How low can the lattice energy of rigid-ion SrAl₂O₄ be, over all crystal structures?

Ions are modelled as classical hard spheres with central point charges: Sr²⁺ of radius 1.2 Å, Al³⁺ of radius 0.55 Å and O²⁻ of radius 1.4 Å. Two ions that don't overlap have the energy Z_i Z_j/r, with r in Å, so the unit is e²/(4πε₀ Å), about 14.4 eV. The radii only define a model, which needn't reproduce a real compound. Bound E₀, the infimum of the Ewald energy per formula unit over all periodic arrangements with the composition SrAl₂O₄, at any density and with any cell.

Bounds are rounded outwards (lower ones down, upper ones up), and the separate crystals' energies up. Gaps come from the printed bounds, as does the final percentage saved, which is rounded up.

Onsager spreads each charge over its ion's surface. By Newton's theorem no pair energy changes, and the total with the self-energies Z²/(2R) is a nonnegative field energy. So E₀ ≥ −(4/1.2 + 18/0.55 + 16/1.4)/2 ≈ −(3.3333 + 32.7273 + 11.4286)/2 ≥ −23.75. Shells of like sign may overlap, since that only lowers their repulsion. So the cations' shells can grow by δ if the anions' shrink by δ. The best δ solves 4/(1.2 + δ)² + 18/(0.55 + δ)² = 16/(1.4 − δ)², and δ = 0.47 gives E₀ ≥ −(4/1.67 + 18/1.02 + 16/0.93)/2 ≈ −(2.3952 + 17.6471 + 17.2043)/2 ≥ −18.63.

The contact distances are Sr–Sr 2.4, Sr–Al 1.75, Sr–O 2.6, Al–Al 1.1, Al–O 1.95, O–O 2.8, and the radius ratios are 0.86 and 0.39. Each structure type (or its antitype) below has its free parameters tuned within a range and is shrunk until ions touch. Only the nearest shells are listed.
type | O around Sr | O around Al | touching, to 0.5% | volume (Å³) | E, at most
spinel | 4 at 2.62, 12 at 4.25 | 6 at 2.27, 2 at 3.88 | O–O | 125 | −13.570
K₂NiF₄ (c/a = 2.8) | 4 at 2.60, 2 at 2.77 | 1 at 2.04, 4 at 3.59 | Sr–O | 197 | −11.162
The first is Fd-3m (origin choice 1) with a = 10.00, Sr at (0, 0, 0), Al at (5/8, 5/8, 5/8), O at (0.401, 0.401, 0.401). Separate crystals, SrO (CsCl type, −2.711) + Al₂O₃ (corundum type, −12.395), give −15.106, which is lower.
The spinel type lies 5.06 above the better smearing bound. No shells overlap in it, so all of that is field energy.

More generally, replace each pair energy by a smooth h_ij(r) that is no larger beyond contact. If the matrix of Fourier transforms ĥ_ij(k) is positive semidefinite, the sum of h over all pairs and self-pairs is a sum of squares over k, so E₀ ≥ −[h_SrSr(0) + 2h_AlAl(0) + 4h_OO(0)]/2. A semidefinite program takes h_ij as a Gaussian-smoothed pair energy plus a polynomial in r² times a Gaussian, and interval arithmetic verifies it. Its dual is the relaxed optimum, a set of neighbour shells (uncertified, and counted only above 0.02 neighbours) that no crystal need have. Gaps are relative to the best lattice energy found.
method | O touching Sr | O touching Al | h_SrSr(0), h_AlAl(0), h_OO(0) | lower bound | gap | seconds (per Gaussian width)
ionic radii | – | – | 3.333, 16.364, 2.857 | −23.75 | 57% | –
shifted radii | – | – | 2.395, 8.824, 4.301 | −18.63 | 23% | –
degree 3 | 4.11 | 8.16 | 2.091, 6.856, 4.319 | −16.54 | 9.5% | 0.6
degree 7 | 3.82 | 7.24 | 1.967, 6.567, 4.273 | −16.097 | 6.6% | 0.7
degree 15 | 4.03 | 7.08 | 1.974, 6.585, 4.234 | −16.040 | 6.2% | 1.3
degree 23 | 4.04 | 7.08 | 1.973, 6.582, 4.235 | −16.039 | 6.2% | 2.7
So −16.039 ≤ E₀ ≤ −15.106.

nearest shells | relaxed optimum | spinel type
Sr around Sr | 0.56 at 4.31, 11.1 at 7.59 | 4 at 4.33, 12 at 7.07
Al around Sr | 5.85 at 3.65, 12 at 5.76 | 12 at 4.15, 16 at 6.49
O around Sr | 4.04 at 2.60, 5.25 at 4.17 | 4 at 2.62, 12 at 4.25
Al around Al | 11.1 at 3.00, 1.95 at 3.74 | 6 at 3.54, 12 at 6.12
O around Al | 7.08 at 1.95, 12.7 at 3.47 | 6 at 2.27, 2 at 3.88
O around O | 12.4 at 2.80, 9.54 at 4.21 | 3 at 2.80, 6 at 3.57
Without the hard cores between like charges, the bound falls to −16.64, and the optimum has O–O pairs at 2.43.

So forming SrAl₂O₄ from the separate crystals above can save at most 6.2% of their lattice energy.